Classical Heisenberg spins on the tetragonal hyperhoneycomb net, with J₁, J₁′, J₂ and J₂″

The infinite tetragonal hyperhoneycomb net has sites (0,1,−1), (0,0,0), (0,0,2), (1,0,3), repeated with periods (2,0,0), (0,2,0) and (1,1,6), with metric R² = 3x² + 3y² + z². Each site has a classical unit vector S in three dimensions, and H = Σ J Sᵢ·Sⱼ, counting each pair once, with couplings labelled by symmetry class.

class | R² | example | pairs per site
1 | 4 | (0,1,−1) to (0,0,0), Δz = ±1 | 1
1′ | 4 | (0,0,0) to (0,0,2), Δz = ±2 | 1/2
2 | 12 | (0,0,0) to (1,0,3), Δz = ±3 | 2
2″ | 12 | (0,0,0) to (2,0,0) | 1

Bound the ground-state energy per site, E₀, for (J₁, J₁′, J₂, J₂″) = (3, 1, 1, −3), (−8, −5, 1, −5), (3, 2, 1, 1) and (8, 6, 3, 2).

Decimal bounds are rounded outwards (lower ones down, upper ones up). Gaps come from the printed bounds.

The Luttinger–Tisza method relaxes |S| = 1 on every site to ⟨|S|²⟩ = 1 on average. The energy is then a quadratic form in Fourier modes, so E₀ ≥ min λ(k), where λ is the lowest eigenvalue of Λ = ½ Σ J e^(ik·r), summed over the separations r from one sublattice to another. Here k·r = ux + vy + wz, and the sublattices are those of (0,0,0), (0,0,2), (1,0,3) and (0,1,−1). The nonzero upper entries are
Λ₁₁ = Λ₄₄ = J₂″ cos 2u
Λ₁₂ = Λ₃₄ = (1/2)J₁′ e^(2iw)
Λ₁₃ = Λ₂₄ = (1/2)J₂(e^(i(u+3w)) + e^(i(v−3w)) + e^(i(−v−3w)) + e^(i(−u+3w)))
Λ₁₄ = (1/2)J₁(e^(i(v−w)) + e^(i(−v−w)))
Λ₂₂ = Λ₃₃ = J₂″ cos 2v
Λ₂₃ = (1/2)J₁(e^(i(u+w)) + e^(i(−u+w)))

Symmetric points of the zone, with some exact eigenvalues, are:
k₁ = (0°, 0°, 0°): (J₁′ + 2J₂″ − 2J₁ − 4J₂)/2, (2J₁ − J₁′ − 4J₂ + 2J₂″)/2, (4J₂ + 2J₂″ − 2J₁ − J₁′)/2, (2J₁ + J₁′ + 4J₂ + 2J₂″)/2
k₂ = (0°, 0°, 30°)
k₃ = (90°, 0°, 15°)
k₄ = (90°, 90°, 0°): (−J₁′ − 2J₂″)/2 (×2), (J₁′ − 2J₂″)/2 (×2)
k₅ = (90°, 90°, 15°): (−J₁′ − 2J₂″)/2 (×2), (J₁′ − 2J₂″)/2 (×2)

For (3, 1, 1, −3), in terms of each class's mean C = ⟨Sᵢ·Sⱼ⟩, the energy per site is E = 3C₁ + (1/2)C₁′ + 2C₂ − 3C₂″ ≥ −17/2. A squared sum of the spins a, b, c, … of a cluster is never negative, and averaging it over the cluster's symmetry images constrains these means. Brackets give the classes of its pairs. Elaborate squares can do better than simple ones, but are listed only where they match the best bound from λ.
On the triangle a (0,1,−1), b (0,0,0), c (0,0,2) [ab in class 1; bc in 1′; ac in 2], ⟨|2a + b + c|²⟩ = 6 + 4C₁ + 2C₁′ + 4C₂, so L₁ = 3 + 2C₁ + C₁′ + 2C₂ ≥ 0. So E + 15/2 = (1/2)L₁ + 2(1 + C₁) + (1 + C₂) + 3(1 − C₂″) ≥ 0.
In floating point, λ = −15/2, −6.0414, −3.2434, 5/2, 5/2 at the symmetric points. The least found is −15/2, at k₁.
Collinear spins at azimuth k·r + φ on the site at r (one φ for each sublattice), with k = (0°, 0°, 0°), φ = (0°, 0°, 180°, 180°), all at polar angle 90° (as whenever none is given), have C = (−1, 1, −1, 1) and E = −15/2. So E₀ = −15/2. Relative to the size of the upper bound, the gaps were 13% (bonds) and 0 (squares). The lower bound used only ⟨|S|²⟩ = 1, so it holds for every mode. The uniform mode has eigenvalue 5/2, so at magnetization M, E ≥ −15/2 + 10M², and a field h ≥ 20, which adds −hM, saturates the spins.

For (−8, −5, 1, −5), E = −8C₁ − (5/2)C₁′ + 2C₂ − 5C₂″ ≥ −35/2.
On the sites of L₁, ⟨|2b − a − c|²⟩ = 6 − 4C₁ − 4C₁′ + 2C₂, so L₂ = 3 − 2C₁ − 2C₁′ + C₂ ≥ 0.
On the sites of L₁, L₃ = ⟨|a − b + c|²⟩ = 3 − 2C₁ − 2C₁′ + 2C₂ ≥ 0. So E + 57/4 = (1/2)L₂ + (3/4)L₃ + (11/2)(1 − C₁) + 5(1 − C₂″) ≥ 0.
Here λ = −27/2, −13.3815, −5.8028, 5/2, 5/2 at the symmetric points. The least found is −13.5125, at k = (0°, 0°, 14°). A grid of N steps along each reciprocal period misses at most B(2π/N)²/8, where B sums bounds on Λ's second derivatives in those phases. With B = 12, the grids N = 8, 64, 8192 (refined only where needed, in interval arithmetic) have the least λ = −13.5122, −13.5125, −13.5125, and so prove E₀ ≥ −14.44, −13.527, −13.5126, in 0.5 s.
Coplanar spins with k = (0°, 0°, 14°), φ = (0°, 4.4°, 0°, 4.4°) have C = (0.985996, 0.844328, 0.743145, 1) and E ≤ −13.5124. So −13.5126 ≤ E₀ ≤ −13.5124. The gaps were 30% (bonds), 5.5% (squares) and 0.0015% (Luttinger–Tisza, all from the grid and rounding).

For (3, 2, 1, 1), E = 3C₁ + C₁′ + 2C₂ + C₂″ ≥ −7.
On the sites of L₁, L₄ = ⟨|a + b + c|²⟩ = 3 + 2C₁ + 2C₁′ + 2C₂ ≥ 0.
On the equilateral triangle a (0,0,0), b (2,0,0), c (1,0,3) [ac, bc in 2; ab in 2″], L₅ = ⟨|a + b + c|²⟩ = 3 + 4C₂ + 2C₂″ ≥ 0. So E + 19/4 = (1/2)L₄ + (1/4)L₅ + 2(1 + C₁) + (1/2)(1 + C₂″) ≥ 0.
Here λ = −3, −2.1623, −4, −2, −2 at the symmetric points. The least found is −4, at k₃. With B = 85/24, the grids N = 8, 64, 4096 each have the least λ = −4, and so prove E₀ ≥ −4.28, −4.0043, −4.0001, in 20 s.
Collinear spins with k = (0°, 0°, 0°), φ = (0°, 0°, 180°, 180°) have C = (−1, 1, −1, 1) and E = −3. Noncoplanar spins with k = (90°, 0°, 0°), φ = (0°, 0°, 0°, 180°) and polar angles (120°, 180°, 0°, 60°) have C = (−1, 1/2, −1/2, 1/4) and E = −13/4. Coplanar spins with periods (1,1,6), (4,0,0), (0,4,0), pointing along [0,0,−1] at (0,0,0), (0,2,0), (2,1,−1), (3,0,5); [0,0,1] at (2,0,0), (2,2,0), (0,1,−1), (1,0,5); [0,1,0] at (0,0,2), (2,0,2), (1,2,3), (3,2,3); [0,−1,0] at (0,2,2), (1,0,3), (2,2,2), (3,0,3), have C = (−1, 0, 0, −1) and E = −4. So −4.0001 ≤ E₀ ≤ −4. The gaps were 75% (bonds), 19% (squares) and 0.0025% (Luttinger–Tisza, all from the grid and rounding).

For (8, 6, 3, 2), E = 8C₁ + 3C₁′ + 6C₂ + 2C₂″ ≥ −19. Better, E + 49/4 = (3/2)L₄ + (3/4)L₅ + 5(1 + C₁) + (1/2)(1 + C₂″) ≥ 0.
Here λ = −9, −6.5440, −10, −5, −5 at the symmetric points. The least found is −10, at k₃. With B = 103/12, the grids N = 8, 64, 2048 each have the least λ = −10, and so prove E₀ ≥ −10.67, −10.011, −10.0001, in 10 s.
Collinear spins with k = (180°, 0°, 30°), φ = (0°, −60°, −90°, −150°) have C = (−1, 1, −1, 1) and E = −9. Noncoplanar spins with k = (90°, 0°, 0°), φ = (0°, 0°, 0°, 180°) and polar angles (41.4°, 0°, 180°, 138.6°) have C = (−1, 0.7501, −0.7501, 0.5627) and E ≤ −9.1249. Coplanar spins with periods (1,1,6), (4,0,0), (0,4,0), pointing along [0,1,0] at (0,0,0), (0,2,0), (2,1,−1), (3,0,5); [0,−1,0] at (2,0,0), (2,2,0), (0,1,−1), (1,0,5); [1,0,0] at (0,0,2), (2,0,2), (1,2,3), (3,2,3); [−1,0,0] at (0,2,2), (1,0,3), (2,2,2), (3,0,3), have C = (−1, 0, 0, −1) and E = −10. So −10.0001 ≤ E₀ ≤ −10. The gaps were 90% (bonds), 23% (squares) and 0.0010% (Luttinger–Tisza, all from the grid and rounding).